Both sides of a second-order energy for a well between two plateaus

(a) A particle on the line has H = −d²/dx² + V with V = 20 tanh²x (ħ²/2m = 1). E₀ is its lowest energy. Put t = tanh x ∈ (−1, 1), so that t′ = 1 − t² and V = 20t², which tends to 20 on the left and 20 on the right. Adding εO to V, with O = t and small ε > 0, changes E₀ by ε⟨O⟩ − ε²χ to second order. Enclose χ.
(b) A particle on the line has H = −d²/dx² + V with V = 20 tanh²x + 4 tanh x (ħ²/2m = 1). Put t = tanh x ∈ (−1, 1), so that t′ = 1 − t² and V = 20t² + 4t, which tends to 16 on the left and 24 on the right. The rest is as in (a).
(c) A particle on the line has H = −d²/dx² + V with V = 20 tanh²x + 8 tanh x (ħ²/2m = 1). Put t = tanh x ∈ (−1, 1), so that t′ = 1 − t² and V = 20t² + 8t, which tends to 12 on the left and 28 on the right. The rest is as in (a).

Bounds are rounded outwards (lower ones down, upper ones up). Percentages come from the rounded numbers as printed.

(a) This is the Rosen–Morse problem, with the state φ = sech⁴x and a gap Δ = 7 above it. Averaging over the normalized φ², (n + 8)⟨tⁿ⁺¹⟩ = n⟨tⁿ⁻¹⟩, so ⟨t⟩ = 0 and ⟨t²⟩ = 1/9. Then Q = O − ⟨O⟩ = t has the variance ⟨t²⟩ = 1/9, and χ = (Qφ, (H − E₀)⁻¹Qφ) ≤ ⟨Q²⟩/Δ = 1/63 < 0.015874.

For any g let J = 2⟨gQ⟩ − ⟨g′²⟩, with g′ = dg/dx, and Rφ = Qφ − (H − E₀)gφ. Then ⟨R⟩ = 0 and χ − J = (Rφ, (H − E₀)⁻¹Rφ), so J ≤ χ ≤ J + ⟨R²⟩/Δ.

Take g = t/8, so that R = 5t³/4 − t/4. With ⟨t⁴⟩ = 1/33 and ⟨t⁶⟩ = 5/429 as well,
  ⟨gQ⟩ = ⟨t²/8⟩ = 1/72
  ⟨g′²⟩ = ⟨t⁴/64 − t²/32 + 1/64⟩ = 1/2112 − 1/288 + 1/64 = 5/396
  ⟨R²⟩ = ⟨25t⁶/16 − 5t⁴/8 + t²/16⟩ = 125/6864 − 5/264 + 1/144 = 8/1287
so χ ≥ 1/36 − 5/396 = 1/66 > 0.015151 and χ ≤ 1/66 + 8/9009 = 289/18018 < 0.016040.

Take g = t³/16 + t/8, so that R = 9t⁵/4 − 11t³/8 + t/8. With ⟨t⁸⟩ = 7/1287 and ⟨t¹⁰⟩ = 7/2431 as well,
  ⟨gQ⟩ = ⟨t⁴/16 + t²/8⟩ = 1/528 + 1/72 = 25/1584
  ⟨g′²⟩ = ⟨9t⁸/256 − 3t⁶/128 − 11t⁴/256 + t²/64 + 1/64⟩ = 7/36608 − 5/18304 − 1/768 + 1/576 + 1/64 = 329/20592
  ⟨R²⟩ = ⟨81t¹⁰/16 − 99t⁸/16 + 157t⁶/64 − 11t⁴/32 + t²/64⟩ = 567/38896 − 7/208 + 785/27456 − 1/96 + 1/576 = 73/87516
so χ ≥ 25/792 − 329/20592 = 107/6864 > 0.015588 and χ ≤ 107/6864 + 73/612612 < 0.015708.

So 0.015588 ≤ χ ≤ 0.015708, a gap of 0.77% of χ itself. Numerically (uncertified) χ ≈ 0.0156250. On the same scale the lower bounds 0.015151 and 0.015588 miss it by 3.0% and 0.24%, and the upper bounds 0.015874, 0.016040 and 0.015708 by 1.6%, 2.7% and 0.53%.

(b) This is the Rosen–Morse problem, with the state φ = e^(−x/2) sech⁴x and a gap Δ = 245/36 above it. Averaging over the normalized φ², (n + 8)⟨tⁿ⁺¹⟩ = n⟨tⁿ⁻¹⟩ − ⟨tⁿ⟩, so ⟨t⟩ = −1/8 and ⟨t²⟩ = 1/8. Then Q = O − ⟨O⟩ = t + 1/8 has the variance ⟨t² + t/4 + 1/64⟩ = 1/8 − 1/32 + 1/64 = 7/64, and χ = (Qφ, (H − E₀)⁻¹Qφ) ≤ ⟨Q²⟩/Δ = 9/560 < 0.01608.

Take g = t/8, so that R = 5t³/4 + t²/8 − t/4. With ⟨t³⟩ = −3/80, ⟨t⁴⟩ = 3/80, ⟨t⁵⟩ = −1/64 and ⟨t⁶⟩ = 1/64 as well,
  ⟨gQ⟩ = ⟨t²/8 + t/64⟩ = 1/64 − 1/512 = 7/512
  ⟨g′²⟩ = ⟨t⁴/64 − t²/32 + 1/64⟩ = 3/5120 − 1/256 + 1/64 = 63/5120
  ⟨R²⟩ = ⟨25t⁶/16 + 5t⁵/16 − 39t⁴/64 − t³/16 + t²/16⟩ = 25/1024 − 5/1024 − 117/5120 + 3/1280 + 1/128 = 7/1024
so χ ≥ 7/256 − 63/5120 = 77/5120 > 0.01503 and χ ≤ 77/5120 + 9/8960 = 115/7168 < 0.01605.

So 0.01503 ≤ χ ≤ 0.01605, a gap of 6.5% of χ itself. Numerically (uncertified) χ ≈ 0.015625. On the same scale the lower bound misses it by 3.8%, and the upper bounds 0.01608 and 0.01605 by 2.9% and 2.7%.

(c) This is the Rosen–Morse problem, with the state φ = e^(−x) sech⁴x and a gap Δ = 56/9 above it. Averaging over the normalized φ², (n + 8)⟨tⁿ⁺¹⟩ = n⟨tⁿ⁻¹⟩ − 2⟨tⁿ⟩, so ⟨t⟩ = −1/4 and ⟨t²⟩ = 1/6. Then Q = O − ⟨O⟩ = t + 1/4 has the variance ⟨t² + t/2 + 1/16⟩ = 1/6 − 1/8 + 1/16 = 5/48, and χ = (Qφ, (H − E₀)⁻¹Qφ) ≤ ⟨Q²⟩/Δ = 15/896 < 0.01675.

Take g = t/6, so that R = 5t³/3 + t²/3 − 2t/3 − 1/12. With ⟨t³⟩ = −1/12, ⟨t⁴⟩ = 2/33, ⟨t⁵⟩ = −5/132 and ⟨t⁶⟩ = 25/858 as well,
  ⟨gQ⟩ = ⟨t²/6 + t/24⟩ = 1/36 − 1/96 = 5/288
  ⟨g′²⟩ = ⟨t⁴/36 − t²/18 + 1/36⟩ = 1/594 − 1/108 + 1/36 = 2/99
  ⟨R²⟩ = ⟨25t⁶/9 + 10t⁵/9 − 19t⁴/9 − 13t³/18 + 7t²/18 + t/9 + 1/144⟩ = 625/7722 − 25/594 − 38/297 + 13/216 + 7/108 − 1/36 + 1/144 = 931/61776
so χ ≥ 5/144 − 2/99 = 23/1584 > 0.01452 and χ ≤ 23/1584 + 133/54912 = 2791/164736 < 0.01695.

Take g = t/8 − t²/24, so that R = −11t⁴/12 + 13t³/12 + 5t²/4 − t/12 − 1/12. With ⟨t⁷⟩ = −35/1716 and ⟨t⁸⟩ = 7/429 as well,
  ⟨gQ⟩ = ⟨−t³/24 + 11t²/96 + t/32⟩ = 1/288 + 11/576 − 1/128 = 17/1152
  ⟨g′²⟩ = ⟨t⁶/144 − t⁵/48 + t⁴/576 + t³/24 − 7t²/288 − t/48 + 1/64⟩ = 25/123552 + 5/6336 + 1/9504 − 1/288 − 7/1728 + 1/192 + 1/64 = 445/30888
  ⟨R²⟩ = ⟨121t⁸/144 − 143t⁷/72 − 161t⁶/144 + 103t⁵/36 + 221t⁴/144 − 7t³/18 − 29t²/144 + t/72 + 1/144⟩ = 77/5616 + 35/864 − 4025/123552 − 515/4752 + 221/2376 + 7/216 − 29/864 − 1/288 + 1/144 = 59/6864
so χ ≥ 17/576 − 445/30888 = 3733/247104 > 0.01510 and χ ≤ 3733/247104 + 177/128128 < 0.01649.

So 0.01510 ≤ χ ≤ 0.01649, a gap of 8.9% of χ itself. Numerically (uncertified) χ ≈ 0.015625. On the same scale the lower bounds 0.01452 and 0.01510 miss it by 7.1% and 3.4%, and the upper bounds 0.01675, 0.01695 and 0.01649 by 7.2%, 8.5% and 5.5%.